Free energy of the hard-core lattice gas on a two-dimensional net with coordination 3, 5 and 6

The infinite net has sites A, B and C in each cell (x,y). The bonds are A–B, A–C, A–C(0,−1), B–B(0,1), B–C(−1,−1), B–C(−1,1), C–C(0,1) and their translates, where a bare letter means cell 0. Each site holds n = 0 or 1 particles. The Boltzmann weight has a factor (1 − nᵢnⱼ) for each bond and 3^nᵢ for each site. Z sums these weights on a box of N sites with free boundaries. Bound p = lim (ln Z)/N, which is −βf per site.

Bounds are rounded outwards (lower ones down, upper ones up). Gaps and percentages come from the printed numbers.

Give the states 0, 1 independent probabilities (1/4, 3/4) on A; (1, 0) on B and C, which breaks no exclusion. By Gibbs–Bogoliubov, p is at least any state's entropy plus its mean log weight, here 0.1874 + (1/4) ln 3, so p ≥ 0.4620.

Order the sites by y, then x, then letter, and write the weight as a product of one factor W per site, which depends on that site and on a few earlier ones, its shield. Summing over the last site turns its W into a number R(shield), and so on backwards, so each site multiplies Z by between min R and max R. Moving a positive factor from some sites in one W to their translates in another leaves p unchanged, and can make R more even. Each site is numbered 0, and its shield 1, 2, … is the first k of its list, but always includes those before the semicolon, with which it interacts.
A: C(0,−1); B(1,−1), B(0,−1), C(−1,−1), C(−1,0), C(1,−1), B(2,−1), C(−2,0), B(−1,0), C(2,−1), B(3,−1)
B: A, B(0,−1), C(−1,−1); C(−1,0), C(−2,0), B(−1,0), B(1,−1), C(0,−1), C(1,−1), B(2,−1), C(−3,0)
C: A, B(1,−1), C(0,−1); C(−1,0), B, C(1,−1), B(2,−1), C(2,−1), C(−2,0), B(−1,0), B(3,−1)
States that break an exclusion within the shield cannot occur, and are left out.

With nothing moved, only the sites that interact with site 0 matter.
A: W = (1 − n₀n₁) · 3^n₀, so R(0) = 1 + 3 = 4, R(1) = 1.
B: W = (1 − n₀n₁)(1 − n₀n₂)(1 − n₀n₃) · 3^n₀, so R(000) = 1 + 3 = 4, and otherwise R = 1.
C: With the exclusion already obeyed on 1–3, W = (1 − n₀n₁)(1 − n₀n₂)(1 − n₀n₃) · 3^n₀, so R(000) = 1 + 3 = 4, and otherwise R = 1.
Hence 1 × 1 × 1 ≤ e^(3p) ≤ 4 × 4 × 4, and 0.000 ≤ p ≤ 1.387.

At k = 1, move factors from 1 of A to 0 of C; 1 of B to 0 of A; 2 of B to 0 of B; 3 of B to 0 of C; 1 of C to 0 of A; 2 of C to 0 of B and 3 of C to 0 of C.
A: W = (1 − n₀n₁) · 3^n₀ · (8/3)^n₁ · (5/7)^n₀ · (4/5)^n₀, so R(0) = 1 + 12/7 = 19/7, R(1) = 8/3.
B: W = (1 − n₀n₁)(1 − n₀n₂)(1 − n₀n₃) · 3^n₀ · (7/5)^(−n₀ + n₁ + n₂ + n₃) · (4/5)^n₀, so R(000) = 1 + 12/7 = 19/7, R(001) = R(010) = R(100) = 7/5, R(011) = R(101) = R(110) = 49/25, R(111) = 343/125.
C: With the exclusion already obeyed on 1–3, W = (1 − n₀n₁)(1 − n₀n₂)(1 − n₀n₃) · 3^n₀ · (3/8)^n₀ · (5/7)^n₀ · (5/4)^(−n₀ + n₁ + n₂ + n₃), so R(000) = 1 + 9/14 = 23/14, R(001) = R(010) = R(100) = 5/4, R(011) = R(110) = 25/16.
Hence 8/3 × 7/5 × 5/4 ≤ e^(3p) ≤ 19/7 × 343/125 × 23/14, and 0.513 ≤ p ≤ 0.835.

Next, arbitrary moved factors are optimized for each side separately, the lower one by a local search. The upper bound is then the Markov entropy decomposition, which replaces the entropy per site by that of a site given its shield. Gaps are relative to Δ ≈ 0.663, the midpoint of the best bounds.
k | shield states | p ≥ | p ≤ | gap/Δ | time
1 | 16 | 0.597 | 0.772 | 26% | 0.1 s
2 | 18 | 0.608 | 0.752 | 22% | 0.1 s
3 | 22 | 0.622 | 0.704 | 12% | 0.2 s
4 | 38 | 0.638 | 0.690 | 7.8% | 0.3 s
5 | 60 | 0.654 | 0.680 | 3.9% | 0.3 s
7 | 240 | 0.6592 | 0.6681 | 1.3% | 0.4 s
9 | 880 | 0.66260 | 0.66322 | 0.094% | 2 s
11 | 3,520 | 0.662959 | 0.663037 | 0.012% | 41 s

Adding C(−1,0) for A, C(−2,0) for B and B for C at k = 5 divides the gap by 2.0, while adding B(1,−1) for A at k = 2 removes 18% of it. The Bethe approximation, 0.6728, lies 1.5% of Δ above the best upper bound. At k = 7, the upper bound is 1.387 with nothing moved, 0.7716 with one-site factors, 0.6835 with pairs, 0.6686 with triples and 0.6681 with four-site factors, as with all factors.

The local distribution that attains the k = 11 upper bound has, uncertified, ⟨nᵢ⟩ = 0.275, against 0.250 in the product state. With the weight 3^(nᵢ) changed to w^(nᵢ), w = 50/17 gives p ≤ 0.657595 and w = 153/50 gives p ≤ 0.668497. As p is convex in ln w, with slope ⟨nᵢ⟩, chords to p ≥ 0.662959 prove 0.2708 ≤ ⟨nᵢ⟩ ≤ 0.2797, averaged over sites. For the entropy s = p − ⟨nᵢ⟩ ln(3) that means 0.3556 ≤ s ≤ 0.3656, out of ln 2 = 0.693.